Lowest level of a polyomino of 14 squares with repulsive walls

· A B C D ·
E F G H I J
K L M N · ·

In the union of these 14 unit squares, a particle has the energy ∫|∇ψ|² + ∮αψ², so that ∂ψ/∂n + αψ = 0 on the boundary. Here α = 0.5 on every wall. Bound the lowest eigenvalue λ, in the continuum. Which shared edges matter most to the lower bound?

Bounds are rounded outwards (lower ones down, upper ones up). Gaps and losses come from the printed bounds.

A constant ψ gives λ ≤ (0.5×18)/14 = 9/14. Along a straight run of squares, the energy per unit probability is at least the lowest level of an interval with the same length and end coefficients.

direction | runs | length | α at the ends | level ≥
along x | ABCD, KLMN | 4 | 0.5, 0.5 | 0.1850
along x | EFGHIJ | 6 | 0.5, 0.5 | 0.1085
along y | AFL, BGM, CHN | 3 | 0.5, 0.5 | 0.2644
along y | DI, EK | 2 | 0.5, 0.5 | 0.4267
along y | J | 1 | 0.5, 0.5 | 0.9219

No square's two runs are cheaper than F's, so slicing gives λ ≥ 0.3729.

From above, try a piecewise bilinear ψ with these corner values:

 · 10 14 14 12  8  ·
 9 14 19 19 15 10  5
11 16 19 19 14  8  5
 9 12 14 14 10  ·  ·

Summed over A to N, ∫|∇ψ|² = (244 + 150 + 154 + 160 + 174 + 106 + 0 + 124 + 196 + 106 + 154 + 160 + 150 + 244)/6 = 1061/3 and ∫ψ² = (7432 + 9876 + 8176 + 4636 + 5712 + 10456 + 12996 + 10162 + 5068 + 1816 + 5260 + 8452 + 9876 + 7432)/36 = 53675/18. The integral of ψ² is 2191 where α = 0.5. So λ ≤ 5217/10735 ≤ 0.4860.

Hersch's method gives each shared edge its own number p, and adds p∫ψ² over that edge to the energy on one side and −p∫ψ² on the other, which changes nothing in total. Each square then separates into intervals with these Robin coefficients at their ends (α at walls), and λ is at least the lowest square's level. The table gives each interval's two coefficients and its ground state, with rounded constants and coordinates measured within the square, and adds up the exact levels, each rounded down.

square | x ends: ground state | y ends: ground state | level ≥
A | (0.5, −0.127): cos(0.524x − 0.76) | (−0.189, 0.5): cos(0.443y + 0.40) | 0.2747 + 0.1959 = 0.4706
B | (0.127, 0.086): cos(0.457x − 0.27) | (−0.137, 0.5): cos(0.512y + 0.26) | 0.2088 + 0.2622 = 0.4710
C | (−0.086, 0.275): cos(0.394x + 0.21) | (−0.094, 0.5): cos(0.562y + 0.17) | 0.1554 + 0.3153 = 0.4707
D | (−0.275, 0.5): sin(0.285(1−x) + 0.52) | (−0.032, 0.5): cos(0.624y + 0.051) | 0.0813 + 0.3895 = 0.4708
E | (0.5, −0.347): sinh(0.140x + 0.29) | (0.056, 0.5): cos(0.700y − 0.080) | −0.0196 + 0.4900 = 0.4704
F | (0.347, −0.099): cos(0.444x − 0.66) | (0.093, 0.189): cos(0.523y − 0.18) | 0.1971 + 0.2733 = 0.4704
G | (0.099, 0.111): cos(0.454x − 0.21) | (0.134, 0.137): cos(0.515y − 0.25) | 0.2063 + 0.2649 = 0.4712
H | (−0.111, 0.378): cos(0.454x + 0.24) | (0.178, 0.094): cos(0.514y − 0.33) | 0.2064 + 0.2643 = 0.4707
I | (−0.378, 0.622): sin(0.0906(1−x) + 0.14) | (0.5, 0.032): cos(0.681y − 0.63) | 0.0082 + 0.4632 = 0.4714
J | (−0.622, 0.5): cosh(0.671(1−x) + 0.96) | (0.5, 0.5): cos(0.960y − 0.48) | −0.4509 + 0.9219 = 0.4710
K | (0.5, −0.254): sin(0.332x + 0.59) | (0.5, −0.056): cos(0.601y − 0.69) | 0.1099 + 0.3612 = 0.4711
L | (0.254, −0.072): cos(0.393x − 0.57) | (0.5, −0.093): cos(0.563y − 0.73) | 0.1542 + 0.3166 = 0.4708
M | (0.072, 0.138): cos(0.453x − 0.16) | (0.5, −0.134): cos(0.516y − 0.77) | 0.2053 + 0.2659 = 0.4712
N | (−0.138, 0.5): cos(0.511x + 0.26) | (0.5, −0.178): cos(0.458y − 0.83) | 0.2609 + 0.2101 = 0.4710

Hence λ ≥ 0.4704, set by E and F. Subdividing tightens this. Each row below uses the optimal p on its grid for the lower bound, and Rayleigh–Ritz with piecewise biquadratic functions for the upper one. Graded parts grow as 1:3:5:… from both ends.

parts per side | numbers p | functions | lower | upper | gap/upper | time
1 | 19 | 75 | 0.4709 | 0.4722 | 0.28% | 7 ms
2 equal | 94 | 261 | 0.47161 | 0.47203 | 0.089% | 20 ms
4 graded | 412 | 969 | 0.47186 | 0.47199 | 0.028% | 40 ms
8 graded | 1720 | 3729 | 0.471945 | 0.471979 | 0.0072% | 0.1 s
16 graded | 7024 | 14625 | 0.4719690 | 0.4719777 | 0.0018% | 0.8 s

The undivided squares give 0.4709 with optimal p. Here one edge at a time is held at p = 0, a plain Neumann cut, and the others are re-optimized.

edge | size of its best p | λ ≥ | loss
I–J | 0.62 | 0.4422 | 0.0287
H–I | 0.38 | 0.4518 | 0.0191
E–F | 0.35 | 0.4537 | 0.0172
C–D | 0.28 | 0.4616 | 0.0093
K–L | 0.25 | 0.4625 | 0.0084
A–F | 0.19 | 0.4645 | 0.0064
H–N | 0.18 | 0.4654 | 0.0055
M–N or B–G | 0.14 | 0.4677 | 0.0032
G–M | 0.13 | 0.4678 | 0.0031
A–B | 0.13 | 0.4681 | 0.0028
G–H | 0.11 | 0.4687 | 0.0022
F–G | 0.10 | 0.4691 | 0.0018
B–C | 0.09 | 0.4695 | 0.0014
F–L or C–H | 0.09 | 0.4696 | 0.0013

No other edge costs more than the last row.